Sum-rule bounds on the polarizability of HOCu

HOCu lies in the yz plane, with z pointing from O to Cu and H on the +y side. It has O–H = 0.97 Å, O–Cu = 1.78 Å and ∠HOCu = 107°. Ĥ is the Coulomb Hamiltonian of 6 electrons (32 more are frozen) in 6 orbitals: 13a′² 5a″² 14a′² of Hartree–Fock (RHF) in def2-TZVPD, and the 3 virtual combinations spanning their coupled response to an electric field along y. Its rounded integrals define a finite-basis problem, not the continuum one. Energies are in Eh, with totals counted from E(RHF) = −1714.389 Eh. The Fock levels are 13a′ −0.475 (60% on Cu), 5a″ −0.386 (90% on O), 14a′ −0.382 (67% on O), v₁ 0.156, v₂ 0.170 and v₃ 0.389. Percentages are uncertified weights of orbitals on atoms and, below, of vectors in excitations i → a of the RHF determinant (only the largest are listed).

ψ is the lowest of 95 ¹A′ states (in Cs). An excited state n, at ω above it, has strength s = |⟨n|Y|ψ⟩|², where Y sums the electrons' coordinates. Bound α_yy = 2Σs/ω in atomic units, from the sums m_k = Σsωᵏ, which are expectation values in ψ, and a sharp floor under ω. Bounds are rounded outwards. Widths are taken from the printed bounds; other table entries, intermediate steps and diagnostics use unrounded values.

Y takes ψ into 94 excited ¹A′ states, as 46% 14a′ → v₂, 27% 13a′ → v₁ and 25% 5a″ → v₃. The lowest (97% 14a′ → v₁) has ω ≥ Δ = 0.275. Both ψ and Δ come from an untimed diagonalization, and are then verified. The sums are m₀ = 2.77778, m₁ = 1.08371, m₂ = 0.452432 and m₃ = 0.205887. Putting every ω at Δ gives Unsöld's α_yy ≤ 2m₀/Δ = 5.5556/0.275 ≈ 20.3. The mean is a₁ = m₁/m₀ = 0.39013, so by convexity α_yy ≥ 5.5556/0.39013 ≈ 14.2. With the variance b₁² = m₂/m₀ − a₁² ≈ 0.01067, the worst case is a 2×2 matrix with elements a₁, b₁ and a* that has one level at Δ. That needs a* = 0.275 + 0.01067/(0.39013 − 0.275) ≈ 0.3677, so α_yy ≤ 5.5556/(0.39013 − 0.01067/0.3677) ≈ 15.4. From m₃ the true element is a₂ ≈ 0.6010, and 5.5556/(0.39013 − 0.01067/0.6010) ≈ 14.91 is a lower bound again. In general the sums through m_2k fix k Lanczos steps, and α_yy = 2m₀/(a₁ − b₁²/(a₂ − b₂²/…)). As the derivatives of 1/ω alternate in sign, this is too low when cut off after a_k (Gauss), and too high when closed by the a* that puts a pole at Δ (Radau):
k | a_k | b_k | a* | α_yy ≥ | ≤ | width/middle
1 | 0.3901 | 0.1033 | 0.3677 | 14.2 | 15.4 | 8.1%
2 | 0.6010 | 0.2916 | 0.6395 | 14.91 | 15.13 | 1.5%
3 | 1.135 | 0.4462 | 0.6766 | 15.021 | 15.065 | 0.29%
4 | 1.629 | 0.5118 | 0.5499 | 15.0355 | 15.0428 | 0.049%
5 | 1.960 | 1.114 | 1.154 | 15.0369 | 15.0393 | 0.016%

The 5 steps take 0.2 ms. At k = 2, Gauss puts the rounded strengths 2.381 at 0.348 and 0.397 at 0.643, and Radau 0.915 at 0.275, 1.813 at 0.434 and 0.050 at 0.922. The uncertified spectrum's main lines are 1.23 at 0.310 (93% 14a′ → v₂), 0.460 at 0.352 (75% 13a′ → v₁) and 0.851 at 0.513 (98% 5a″ → v₃). Radau's pole at Δ gives 44% of its bound, but the real level only 0.010% of α_yy. The upper side has 42% of the unrounded slack. The oscillator strengths sum to 2m₁ = 2.17, against 6 active electrons.

For comparison, coupled Hartree–Fock with all electrons and all of def2-TZVPD gives α_yy = 19.7 (uncertified). At a frequency ν < 0.275, 2/ω becomes 1/(ω − ν) + 1/(ω + ν). At k = 5, the ν² coefficient of α_yy lies in [123.96, 124.37], and α_yy(ν) in:
ν | k = 1 | k = 2 | k = 5
0.083 | [14.9, 16.5] | [15.76, 16.11] | [15.9480, 15.9543]
0.17 | [17.5, 21.9] | [19.3, 20.8] | [19.916, 19.979]
0.25 | [24.1, 60.7] | [29.7, 51.0] | [33.8, 36.7]

Changing O–Cu from 1.78 Å, with new orbitals:
O–Cu | Δ | m₀ | a₁ | b₁ | α_yy at k = 1 | at k = 5
1.60 Å | 0.248 | 2.999 | 0.3511 | 0.112 | [17.0, 19.0] | [18.3446, 18.3499]
2.00 Å | 0.290 | 2.875 | 0.4184 | 0.0988 | [13.74, 14.69] | [14.4195, 14.4224]
2.10 Å | 0.291 | 3.034 | 0.4280 | 0.100 | [14.17, 15.16] | [14.9067, 14.9103]

So α_yy is lower at 2.00 Å than at any other value shown.